Entropy of a three-state model with anisotropic exclusions on the square lattice

Each site of the infinite square lattice is in one of the states a, b, c. Neighbours along x may not form the pairs bc or cc, and neighbours along y may not form the pairs ac or bb, in either order. All allowed configurations have weight 1. Bound κ = lim Z^(1/N), where Z sums these weights on a rectangle of N sites with free boundaries. The entropy per site is ln κ.

Bounds are rounded outwards (lower ones down, upper ones up), and the gaps between them come from the printed numbers.

Let λₙ and μₙ be the growth factors of Z per row on an open strip and on a cylinder, with rows of n sites along x. Building Z column by column instead uses a matrix S that is symmetric, because the weights are mirror symmetric. Rayleigh's principle for S, with half of a strip as trial vector, gives κ^(n−m) ≥ λₙ/λₘ for odd m < n, and tr Sⁿ gives κⁿ ≤ μₙ for even n (Calkin–Wilf).

Each growth factor is the top eigenvalue of a transfer matrix T. Rows equivalent under spatial symmetry form one class. Entry (i, j) sums the weights of all rows of class j that can follow one of class i. Rows that are forbidden, or that nothing can follow, are left out.

Strip of 1, on a, b, c: T = [1 1 0; 1 0 1; 0 1 1], so λ₁ = 2.
Strip of 2, on aa, ab, ac, bb: T = [1 2 0 1; 1 1 1 0; 0 1 1 1; 1 0 2 0] has the characteristic factor x⁴ − 3x³ − 3x² + 8x − 2, so λ₂ ≈ 3.2200. Closing it changes nothing, so μ₂ = λ₂.
Strip of 3, on aaa, aab, aac, aba, abb, aca, bab, bac, bbb, cac: T = [1 2 0 1 2 0 1 0 1 0; 1 1 1 1 1 0 0 1 0 0; 0 1 1 0 1 0 1 1 1 0; 1 2 0 0 0 1 1 0 0 0; 1 1 1 0 0 1 0 1 0 0; 0 0 0 1 2 1 0 0 1 0; 1 0 2 1 0 0 0 0 0 1; 0 1 1 0 1 0 0 1 0 1; 1 0 2 0 0 1 0 0 0 1; 0 0 0 0 0 0 1 2 1 1] maps (38, 29, 26, 25, 24, 21, 24, 21, 23, 19) to (216, 163, 147, 141, 135, 117, 134, 119, 130, 108), so 117/21 ≤ λ₃ ≤ 108/19. Numerically, λ₃ ≈ 5.6419.
Cylinder of 3, on aaa, aab, aac, abb, bbb: T = [1 3 0 3 1; 1 2 1 1 0; 0 1 1 2 1; 1 1 2 0 0; 1 0 3 0 0] maps (6, 4, 3, 3, 3) to (30, 20, 16, 16, 15), so 30/6 ≤ μ₃ ≤ 16/3. Numerically, μ₃ ≈ 5.1286.
Strip of 4, on aaaa, aaab, aaac, aaba, aabb, aaca, abab, abac, abba, abbb, acab, acac, baab, baac, babb, bbac, bbbb, caac: T = [1 2 0 2 2 0 2 0 1 2 0 0 1 0 2 0 1 0; 1 1 1 2 1 0 1 1 1 1 0 0 0 1 0 1 0 0; 0 1 1 0 1 0 1 1 0 1 0 0 1 1 2 1 1 0; 1 2 0 1 1 1 1 0 0 0 1 0 1 0 1 0 0 0; 1 1 1 1 1 1 0 1 0 0 1 0 0 1 0 1 0 0; 0 0 0 1 1 1 1 0 1 2 1 0 0 0 1 0 1 0; 1 1 1 1 0 1 1 0 0 0 0 1 0 1 0 0 0 0; 0 1 1 0 1 0 0 0 0 0 1 1 1 1 1 0 0 0; 1 2 0 0 0 2 0 0 0 0 2 0 1 0 0 0 0 0; 1 1 1 0 0 2 0 0 0 0 1 1 0 1 0 0 0 0; 0 0 0 1 1 1 0 1 1 1 0 1 0 0 0 1 0 0; 0 0 0 0 0 0 1 1 0 1 1 1 0 0 1 1 1 0; 1 0 2 2 0 0 0 2 1 0 0 0 0 0 0 0 0 1; 0 1 1 0 1 0 1 1 0 1 0 0 0 1 0 1 0 1; 1 0 2 1 0 1 0 1 0 0 0 1 0 0 0 0 0 1; 0 1 1 0 1 0 0 0 0 0 1 1 0 1 0 1 0 1; 1 0 2 0 0 2 0 0 0 0 0 2 0 0 0 0 0 1; 0 0 0 0 0 0 0 0 0 0 0 0 1 2 2 2 1 1] maps (52, 39, 35, 34, 33, 28, 27, 24, 27, 26, 22, 20, 30, 27, 26, 23, 25, 24) to (504, 381, 341, 330, 317, 274, 262, 232, 260, 251, 215, 193, 289, 258, 252, 223, 242, 231), so 258/27 ≤ λ₄ ≤ 274/28. Numerically, λ₄ ≈ 9.6922.
Cylinder of 4, on aaaa, aaab, aaac, aabb, abab, abac, abbb, acac, bbbb: T = [1 4 0 4 2 0 4 0 1; 1 3 1 2 1 1 1 0 0; 0 1 1 2 1 1 3 0 1; 1 2 2 1 0 2 0 0 0; 1 2 2 0 1 0 0 1 0; 0 1 1 2 0 1 1 1 0; 1 1 3 0 0 1 0 1 0; 0 0 0 0 1 2 2 1 1; 1 0 4 0 0 0 0 2 0] maps (49, 32, 27, 26, 23, 19, 22, 16, 21) to (436, 288, 240, 231, 206, 168, 197, 142, 189), so 168/19 ≤ μ₄ ≤ 189/21. Numerically, μ₄ ≈ 8.9257.

Each eigenvalue lies between a Rayleigh quotient and the largest ratio (Tv)ᵢ/vᵢ of a positive vector (Collatz–Wielandt), and what follows uses those enclosures unrounded, or the exact values. The table takes the best m, and gives the least gap so far in ln κ over the entropy, Δ ≈ 0.546 per site.
n | m | κ ≥ | κ ≤ | gap/Δ | time
2 | 1 | 1.6100 | 1.7945 | 20% | <0.01 s
3 | 1 | 1.6795 | – | 12% | <0.01 s
4 | 3 | 1.7178 | 1.7285 | 1.1% | <0.01 s
5 | 3 | 1.7233 | – | 0.55% | <0.01 s
6 | 5 | 1.72596 | 1.72669 | 0.077% | 0.01 s
7 | 5 | 1.72637 | – | 0.034% | <0.01 s
8 | 7 | 1.726559 | 1.726613 | 0.0057% | 0.08 s
9 | 7 | 1.726590 | – | 0.0024% | 0.08 s
10 | 9 | 1.7266047 | 1.7266088 | 0.00043% | 0.8 s
11 | 9 | 1.7266072 | – | 0.00017% | 0.8 s
12 | 11 | 1.72660827 | 1.72660859 | 3.4×10⁻⁵% | 9 s

Parity matters here: λ₃/λ₂ = 1.752 exceeds κ and μ₃^(1/3) = 1.7245 is below κ. The trial vector may also weight the states a, b, c along each side of the strip: (3, 3, 2) lifts √(λ₃/λ₁) from 1.6795 to 1.7252, and (3, 3, 2) lifts √(λ₅/λ₃) from 1.723314 to 1.726531. Strips and cylinders with rows along y give 1.7263 ≤ κ ≤ 1.7276 up to n = 8.

Altogether 0.54615894 ≤ ln κ ≤ 0.54615914. With activities exp(∓0.001) for state a, μ₁₂ gives κ ≤ 1.72551582 and κ ≤ 1.72770236. By convexity, with κ ≥ 1.72660827, its share ρ of the sites obeys 0.63291 ≤ ρ ≤ 0.63347.